Magnetization steps of spins 1/2 and 3/2 on a pair of 8-rings joined by one bond

Sites 1, 3…7, 9, 11…15 have spin s = 3/2; sites 2, 8, 10, 16 have spin s = 1/2. H = Σ J Sᵢ·Sⱼ over 17 bonds:
J = 2 on 1–9
J = 1 on 1–2, 1–8, 2–3, 3–4, 4–5, 5–6, 6–7, 7–8, 9–10, 9–16, 10–11, 11–12, 12–13, 13–14, 14–15, 15–16
Bound the lowest energy E(S) of each total spin. With M the total Sᶻ, which M are provably the ground state's in H − hM?

Bounds on E(S) are rounded outwards (lower ones down, upper ones up), and the largest ε is rounded up. Gaps, steps and percentages come from the printed numbers.

The polarized state has E(20) = 8×0.75 + 4.5 + 8×2.25 = 28.5. A magnon Σ uᵢS⁻ᵢ lowers this by ε if εuᵢ = Σⱼ J sⱼ(uᵢ − uⱼ). Here Σⱼ J sⱼ is 4 on {1,9}, 3 on {2,4,5,6,8,10,12,13,14,16} and 2 on {3,7,11,15}, which leads to ε(ε − 3)²(ε² − 5ε + 3)²(ε⁴ − 12ε³ + 47ε² − 66ε + 45/2)(ε⁵ − 18ε⁴ + 113ε³ − 291ε² + (531/2)ε − 81/4) = 0. The largest ε is just under 7.3574. With each spin split into 2s spins 1/2, magnons are bosons whose hard cores and SᶻSᶻ repulsion (J > 0) only raise the energy, so E(20 − k) ≥ 28.5 − 7.3574k, and ε is the saturation field.

For S = 16, split H − 6M into solvable pieces, whose minima add up to a lower bound. S(A) sums the spins on the sites A, and a ⊗ b → c gives the sizes of two spins and of their sum. M′ is a piece's own M:
  S₂·S₃ − 2M′ is least at 1/2 ⊗ 3/2 → 1: −1.25 − 2×1 = −3.25; likewise S₇·S₈, S₁₀·S₁₁ and S₁₅·S₁₆
  S₃·S₄ − 3M′ is least at 3/2 ⊗ 3/2 → 2: −0.75 − 3×2 = −6.75; likewise S₆·S₇, S₁₁·S₁₂ and S₁₄·S₁₅
  S₄·S₅ − 3M′ is least at 3/2 ⊗ 3/2 → 2: −0.75 − 3×2 = −6.75; likewise S₅·S₆, S₁₂·S₁₃ and S₁₃·S₁₄
  S₁·S(2,8,9) − 3M′ is least at 3/2 ⊗ 5/2 → 2: −3.25 − 3×2 = −9.25; likewise S₉·S(1,10,16)
Bonds in several pieces get their full J: 2×1 = 2 on 1–9 (and bonds equivalent by symmetry). The pieces' fields total 2×3 = 6 on 1, 4, 5, 6, 9, 12, 13, 14; 3 + 2 = 5 on 2, 3, 7, 8, 10, 11, 15, 16. The field missing on single spins costs at most 4×1×(1/2) + 4×1×(3/2) = 8. The sum is −4×3.25 − 4×6.75 − 4×6.75 − 2×9.25 − 8 = −93.5, so at M = S, E(S) ≥ −93.5 + 6S.

A moment bound minimizes ⟨H⟩ requiring only ⟨O†O⟩ ≥ 0 for spin polynomials O of a given degree (at degree 3, scalars and vectors on connected sites), and that S² acts as S(S+1) in the moments used. From degree 2 it also uses two facts about a sector's lowest state: ⟨[H, Sᵢ·Sⱼ×Sₖ]⟩ = 0, and ⟨[O, [H, O]]⟩ ≥ 0 for O = Σ c Sᵢ·Sⱼ. At S = 16 the sizes are 31 (<0.1 s), 1199 (3 s) and 1859 (6 s) moments. Certified bounds on E(S), with the pieces retuned for each S:
S | multiplets | magnons ≥ | pieces ≥ | degree 1 ≥ | degree 2 ≥ | degree 3 ≥ | trial ≤
19 | 15 | 21.142 | 20.500 | 1.098 | 21.134 | 21.142 | 21.143
18 | 116 | 13.785 | 14.500 | −4.245 | 15.099 | 15.362 | 15.511
17 | 620 | 6.427 | 8.500 | −9.286 | 9.475 | 9.827 | 10.004
16 | 2574 | −0.930 | 2.500 | −14.029 | 4.197 | 4.496 | 4.608
15 | 8818 | −8.287 | −3.500 | −18.477 | −0.747 | −0.388 | −0.141
14 | 25,844 | −15.645 | −8.500 | −22.633 | −5.369 | −4.961 | −4.770
13 | 66,348 | −23.002 | −13.250 | −26.502 | −9.677 | −9.233 | −8.970
12 | 151,645 | −30.360 | −17.500 | −30.084 | −13.676 | −13.210 | −12.927
11 | 312,147 | −37.717 | −21.500 | −33.381 | −17.372 | −16.895 | −16.621
10 | 583,440 | −45.074 | −25.500 | −36.395 | −20.767 | −20.291 | −19.996
9 | 995,952 | −52.432 | −29.500 | −39.128 | −23.864 | −23.399 | −23.114
8 | 1,558,440 | −59.789 | −33.136 | −41.578 | −26.662 | −26.219 | −25.928
7 | 2,239,320 | −67.147 | −35.727 | −43.745 | −29.161 | −28.751 | −28.461
6 | 2,953,680 | −74.504 | −37.848 | −45.629 | −31.358 | −30.991 | −30.712
5 | 3,565,232 | −81.861 | −39.500 | −47.226 | −33.247 | −32.933 | −32.655
4 | 3,909,330 | −89.219 | −39.500 | −48.532 | −34.819 | −34.561 | −34.314
3 | 3,835,342 | −96.576 | −39.500 | −49.543 | −36.047 | −35.842 | −35.614
2 | 3,256,920 | −103.934 | −39.500 | −50.261 | −36.855 | −36.699 | −36.546
1 | 2,191,848 | −111.291 | −39.500 | −50.707 | −37.178 | −37.054 | −36.967
0 | 773,652 | −118.648 | −39.500 | −50.917 | −37.269 | −37.148 | −37.099

Relative to the spectrum's width, about 28.5 + 37.099 = 65.599, the worst gaps to the trial energies are 124% for magnons (at S = 0), 11% for pieces (at S = 7), 31% for degree 1 (at S = 19), 1.2% for degree 2 (at S = 10) and 0.45% for degree 3 (at S = 10).

M = S is lowest wherever its trial energy − hS is below the lower bound − hS′ of every other spin S′. That proves these steps below saturation:
  M = 0 between h = 0 and −37.054 + 37.099 = 0.045
  M = 1 between h = −36.967 + 37.148 = 0.181 and −36.699 + 36.967 = 0.268
  M = 2 between h = −36.546 + 37.054 = 0.508 and −35.842 + 36.546 = 0.704
  M = 16 between h = 4.608 + 0.388 = 4.996 and 9.827 − 4.608 = 5.219
  M = 19 between h = 21.143 − 15.362 = 5.781 and 28.5 − 21.143 = 7.357
The widest of these, at 19/20 of the full M, spans 21% of the saturation field. The table leaves M = 3, 4, 5, 6, 7, 8, 9, 10, 11, 12, 13, 14, 15, 17 and 18 undecided. The graph is bipartite, so Lieb–Mattis gives S = 0 at h = 0 without any numerics.